Weighted clusters for the spin-1/2 XXZ model on the deltoidal trihexagonal lattice with the diagonals of its squares, J = (1, 1, 1, 1), Δ = 3

Spins 1/2 sit on the infinite deltoidal trihexagonal lattice with the diagonals of its squares. Its 2D cell has six sites (A, B1 to B3, C1, C2), and B1(−1,1) is B1 shifted by (−1,1) cells. Each cell's 24 bonds form four symmetry classes:
class 1, J₁ = 1: A–B1, A–B1(−1,1), A–B2, A–B2(−1,0), A–B3, A–B3(0,1) (making a connected net)
class 2, J₂ = 1: B1–C1, B1–C2, B2–C1, B2–C2(0,1), B3–C1(−1,0), B3–C2 (making a connected net)
class 3, J₃ = 1: B1–B2, B1–B2(0,−1), B1–B3, B1–B3(1,0), B2–B3(1,0), B2–B3(0,1) (diagonals, making a connected net)
class 4, J₄ = 1: A–C1, A–C1(−1,0), A–C1(−1,1), A–C2, A–C2(0,1), A–C2(−1,1) (diagonals, making a connected net)
H = Σ J (SˣᵢSˣⱼ + SʸᵢSʸⱼ + Δ SᶻᵢSᶻⱼ) counts each bond once, with Δ = 3 and ħ = 1. Bound the ground-state energy per site, e.

Bounds are rounded outwards (lower ones down, upper ones up). Gaps and percentages come from the printed numbers.

Let t₁, t₂, t₃, t₄ be the means of ⟨SˣSˣ + SʸSʸ⟩ over each class and z₁, z₂, z₃, z₄ those of ⟨SᶻSᶻ⟩ over each class. Then e = t₁ + t₂ + t₃ + t₄ + 3z₁ + 3z₂ + 3z₃ + 3z₄. One bond splits by its total Sᶻ, with levels −1.25, −0.25, 0.75. Term by term, e ≥ −4 × 1.25 = −5.0000.

Any state bounds e from above. These repeat a unit along the given cell vectors, perhaps with commuting or disjoint gates on top, so that interval arithmetic can evaluate them on the infinite lattice.
optimized unit | repeated by | e ≤
18 unentangled spins | (1,1) (1,−2) | −1.0273
six spins with 24 commuting gates exp(−iθSᶻSᶻ), one a bond, in local axes | (1,0) (0,1) | −1.1185
one 12-site cluster | (1,0) (1,−2) | −1.1205
one 12-site cluster joined by three 4-site gates | (1,0) (1,−2) | −1.1379

For Anderson's cluster bound, spread one cell's total couplings, 6 for t₁, 6 for t₂, 6 for t₃, 6 for t₄, 18 for z₁, 18 for z₂, 18 for z₃ and 18 for z₄, over the matching terms in a cluster, to make an operator W. Averaged over its symmetry copies, ⟨W⟩ = 6e in the ground state, so e ≥ λ/6 for its lowest eigenvalue λ. The weights can be tuned, and other terms added with weights that cancel over equivalent places, since neither changes that average. These are six of 50 clusters tried with tuned weights, each the best trade-off of bound and simplicity in its size range, except V, picked as a weaker contrast:
I, C1 with five of its six neighbours: C1, B1, B2, B3(1,0), A, A(1,−1)
II, C1 with its six neighbours: C1, B1, B2, B3(1,0), A, A(1,0), A(1,−1)
III, C1 with its six neighbours and three further sites: C1, B1, A(1,0), B2, B3(1,0), A, A(1,−1), C2, B3, B2(0,−1)
IV, C1 with its six neighbours and five further sites: C1, B1, A(1,0), B2, B3(1,0), A, A(1,−1), C2, B3, B2(0,−1), C2(1,0), C2(0,1)
V, a class-3 triangle with six of its 13 neighbours and three further sites: B1, B2, B3(1,0), A, A(1,0), A(1,−1), C2, C2(1,0), C2(0,1), A(0,1), A(0,−1), A(2,−1)
VI, C1 with its six neighbours and seven further sites: C1, B1, A(1,0), B2, B3(1,0), A, A(1,−1), C2, C2(1,0), C2(0,1), B1(1,0), B1(0,1), B3(0,1), B2(1,−1)

The table has certified lower bounds on e, with the number of free weights in brackets. The gap is from a row's best bound to the best trial state's energy, relative to that energy's magnitude, 1.1379.
cluster | sites | bonds by class | equal weights | tuned weights | added pair terms | added four-site terms | gap | seconds
I | 6 | 4+3+3+2 | −1.6082 | −1.4668 (6) | none free | −1.4108 (25) | 24% | 0.2
II | 7 | 6+3+3+3 | −1.3450 | none free | none free | none free | 18% | <0.1
III | 10 | 8+6+6+5 | −1.4464 | −1.2715 (22) | −1.2706 (30) | not run | 12% | 0.8
IV | 12 | 8+8+6+9 | −1.3051 | −1.2535 (28) | −1.2507 (46) | not run | 9.9% | 3
V | 12 | 6+3+3+9 | −1.6496 | −1.5105 (2) | −1.4993 (6) | not run | 32% | 0.9
VI | 14 | 10+10+9+9 | −1.2861 | −1.2362 (34) | −1.2318 (66) | not run | 8.3% | 15
On VI, tuned weights close 34% of the gap from −1.2861 and added pair terms 3.0%. The 10 sites of III beat the 12 of V by 0.2287.

Number the sites of II from 1 to 7. Equal weights put 1 for t₁ on 2–5, 2–7, 3–5, 3–6, 4–6, 4–7; 2 for t₂ on 1–2, 1–3, 1–4; 2 for t₃ on 2–3, 2–4, 3–4; 2 for t₄ on 1–5, 1–6, 1–7; 3 for z₁ on 2–5, 2–7, 3–5, 3–6, 4–6, 4–7; 6 for z₂ on 1–2, 1–3, 1–4; 6 for z₃ on 2–3, 2–4, 3–4; 6 for z₄ on 1–5, 1–6, 1–7. For total Sᶻ = 1/2, 3/2, 5/2, 7/2, W's lowest levels are −8.0699, −7.5201, −0.5396, 18.0000. Interval Cholesky factorization proves W ≥ −8.0700, so e ≥ −1.3450.

The best lower bound is the table's entry for VI with added pair terms, whose certificate isn't printed. So −1.2318 ≤ e ≤ −1.1379, which is 0.1106 to 0.2045 below the unentangled state's −1.0273.
uncertified mean | optimum of cluster VI | best trial state | difference × coefficient in e
t₁ | −0.0301 | −0.0115 | 0.0186
t₂ | −0.0244 | −0.0270 | −0.0026
t₃ | −0.1455 | −0.1077 | 0.0378
t₄ | −0.1130 | −0.0367 | 0.0763
z₁ | −0.0059 | −0.0030 | 0.0087
z₂ | −0.0099 | 0.0002 | 0.0303
z₃ | −0.0801 | −0.0780 | 0.0063
z₄ | −0.2103 | −0.2376 | −0.0819
The last column adds up to 0.0935, which differs from cluster VI's gap of 0.0939 owing to rounding.

Retuning cluster IV, without added terms, at other values of Δ gives these bounds, beside some of its uncertified means:
Δ | e ≥ | z₁ | z₂ | z₃ | z₄
0 | −0.4976 | −0.01 | −0.01 | −0.07 | −0.07
1 | −0.6978 | −0.02 | −0.02 | −0.08 | −0.12
2 | −0.9574 | −0.01 | −0.01 | −0.08 | −0.18
4 | −1.5662 | −0.004 | −0.01 | −0.08 | −0.23
5 | −1.8869 | −0.002 | −0.01 | −0.08 | −0.23
7 | −2.5388 | −0.0002 | −0.004 | −0.08 | −0.24
Used as a trial state at another Δ, the original ground state has energy e + (z₁ + z₂ + z₃ + z₄)(Δ − 3), which can't be below that row's bound. Since e ≤ −1.1379, Δ = 7 gives z₁ + z₂ + z₃ + z₄ ≥ (−2.5388 + 1.1379)/4 ≥ −0.351 and Δ = 1 gives z₁ + z₂ + z₃ + z₄ ≤ (−0.6978 + 1.1379)/(−2) ≤ −0.220.